Quantum Max Cut on a graph with 6 vertices and 9 edges, with weights

On 6 qubits, hᵢⱼ = (1 − SWAPᵢⱼ)/2 projects on a singlet. Bound the top eigenvalue λ of Σ w hᵢⱼ over the 9 edges:
w = 2 on 2–3, 3–4
w = 1 on 1–2, 1–4, 2–4, 2–5, 2–6, 4–5, 4–6

Bounds are rounded outwards (lower ones down, upper ones up). Percentages come from the printed bounds, and the share of λ that the matching achieves is rounded down.

Any state's score bounds λ from below. A maximum cut, {1,3,5,6} | {2,4}, misses 2–4, and scores 10/2 as a product state. Singlets on the matching 1–2, 3–4 leave 1/4 on the other edges, and score 3 + 8/4 = 5.

From above, a star of d edges has Σh ≤ (d+1)/2, so the positive parts of 2⟨h⟩ − 1 form a fractional matching. Its dual, yᵢ + yⱼ ≥ w with y = 1 on {2,3,4} (0 elsewhere), gives λ ≤ (11 + 3)/2 = 7.

Squares of Hermitian operators are nonnegative, and expand by h² = h and {hᵢⱼ, hᵢₖ} = (hᵢⱼ + hᵢₖ − hⱼₖ)/2. Images are under the 12 symmetries generated by (5 6), (2 4) and (1 5).
  (9 − 3(h₁₂ + h₂₅ + h₂₆) − 5h₂₃ − 6h₂₄)² = 81 − 19.5(h₁₂ + h₂₅ + h₂₆) − 27.5h₂₃ − 30h₂₄ − 7.5(h₁₃ + h₃₅ + h₃₆) − 9(h₁₄ + h₄₅ + h₄₆) − 4.5(h₁₅ + h₁₆ + h₅₆) − 15h₃₄, weight 10, 2 images
  (3 − 2(h₂₃ + h₂₄ + h₃₄))² = 9 − 6(h₂₃ + h₂₄ + h₃₄), weight 24
The weighted sum is ≥ 0, with constant 2×10×81 + 24×9 = 1836. Dropping non-edges, each coefficient of −h should reach 285w:
  1–2, 1–4, 2–5, 2–6, 4–5, 4–6: 10×19.5 + 10×9 = 285
  2–3, 3–4: 10×27.5 + 10×15 + 24×6 = 569, short by 1 each
  2–4: 2×10×30 + 24×6 = 744
Since h ≤ 1, λ ≤ (1836 + 2)/285 < 6.4492.

Diagonalization certifies 6.35078 ≤ λ ≤ 6.35079. Measured from the lower end, the stars are 10% off and these squares 1.5%. At level k of a hierarchy, a semidefinite program finds the best sum of squares of degree-k polynomials in Paulis or swaps:
  Pauli level 1 (5 moments): λ ≤ 9.5001, 50% off
  swap level 1 (13 moments): λ ≤ 6.3545, 0.059% off
  Pauli level 2 (13 moments): λ ≤ 6.3520, 0.019% off
  swap level 2 (16 moments): λ ≤ 6.35079, <0.001% off

Uncertified ⟨h⟩ at swap level 1 (in brackets, the top eigenstate), for one edge of each symmetry class: 0.59 (0.59) on 1–2, 0.71 (0.71) on 2–3, 0.00 (0.00) on 2–4.

Total spin 3 scores 0. For each lower total spin S, the top eigenvalue, and its bound from swap level 1 with ⟨hS²⟩ = S(S+1)⟨h⟩ imposed:
  S = 2, irrep [5,1], dimension 6 − 1 = 5: 4; bound 4.001
  S = 1, irrep [4,2], dimension 15 − 6 = 9: x/2 ≈ 6.351, where x² − 19x + 80 = 0; bound 6.351
  S = 0, irrep [3,3], dimension 20 − 15 = 5: 5.5; bound 5.501
Only S = 1 has a bound reaching λ.

By the printed squares alone, the matching achieves 5/6.4492 ≥ 77.5% of λ.